Thermal correlation of the spin-½ Heisenberg antiferromagnet on the diamond chain with cross bonds at T = 10

The infinite diamond chain with cross bonds has sites A, B and C in each cell (x). With a bare letter meaning cell 0, the bonds of type 1 are the translates of A–B, A–B(−1), A–C and A–C(−1); those of type 2 are the translates of B–C. Each site has Pauli matrices σ = (X, Y, Z), and H is the sum of σᵢ·σⱼ over bonds of type 1 and 2 σᵢ·σⱼ over bonds of type 2. Bound ⟨Z₁Z₂⟩, where spin 1 is on B and spin 2 is on C, in any equilibrium state at temperature T = 10 that has all of H's symmetries.

Bounds are rounded outwards (lower ones down, upper ones up), unless marked "about". Gaps come from the printed numbers.

In equilibrium no local operator a can lower the free energy, which gives the energy–entropy balance ⟨a†[H,a]⟩/T ≥ ⟨a†a⟩ ln(⟨a†a⟩/⟨aa†⟩). The right side is convex, and so at least its tangent (1 + t)⟨a†a⟩ − c⟨aa†⟩ whenever c ≥ eᵗ.

Number the nearby sites 3 = A, 4 = A(1). Then [H, Z₁] = −2iY₁X₃ + 2iX₁Y₃ − 2iY₁X₄ + 2iX₁Y₄ − 4iY₁X₂ + 4iX₁Y₂, and so on. Symmetry, with complex conjugation, reduces the averages needed below to m₁ = ⟨Z₁Z₂⟩ and m₂ = ⟨Z₁Z₃⟩. Each inequality is scaled to whole numbers.

For a lower bound:
a = X₂ − X₁ − iY₁Z₂ + iZ₁Y₂ has ⟨a†a⟩ = 4 − 12m₁, ⟨aa†⟩ = 4 + 4m₁ and ⟨a†[H,a]⟩ = 32 − 96m₁, and with t = 1, c = 11/4 gives 31 + 127m₁ ≥ 0.
So m₁ ≥ −31/127, about −0.244.

For an upper bound:
a = X₂ − X₁ + iY₁Z₂ − iZ₁Y₂ has ⟨a†a⟩ = 4 + 4m₁, ⟨aa†⟩ = 4 − 12m₁ and ⟨a†[H,a]⟩ = −32 − 32m₁ − 64m₂, and with t = 0, c = 1 gives −1 − 6m₁ − 2m₂ ≥ 0.
The positive operator (1 + X₂X₃)(1 + X₁X₃) gives 1 + m₁ + 2m₂ ≥ 0.
Added with weights 1, 1, these make −5m₁ ≥ 0. So m₁ ≤ 0.

Imposing this for every a on k connected sites, at 12 equally spaced t up to ±1.1, with stationarity and positive density matrices on k + 1 sites, is a semidefinite program. Gaps are relative to the size of a 14-site cluster's uncertified −0.21.
k | shapes of k sites | unknown averages | m₁ ≥ | m₁ ≤ | gap | time
1 | 2 | 2 | −1.000 | 0.334 | 635% | 0.1 s
2 | 2 | 5 | −0.237 | −0.124 | 54% | 0.2 s
3 | 4 | 21 | −0.235 | −0.165 | 33% | 1 s

At k = 3, the range is [−1.000, 0.334] without the balance inequalities, [−0.533, −0.146] with only the negative t, [−0.236, −0.124] with only the positive t, and [−0.237, −0.163] with four t up to ±0.9. Leaving out stationarity changes neither end by as much as 0.001. At other temperatures, with the t spaced to suit, it is [−0.053, −0.049] at T = 40, [−0.110, −0.095] at T = 20, [−0.492, −0.203] at T = 5 and [−0.806, −0.174] at T = 5/2.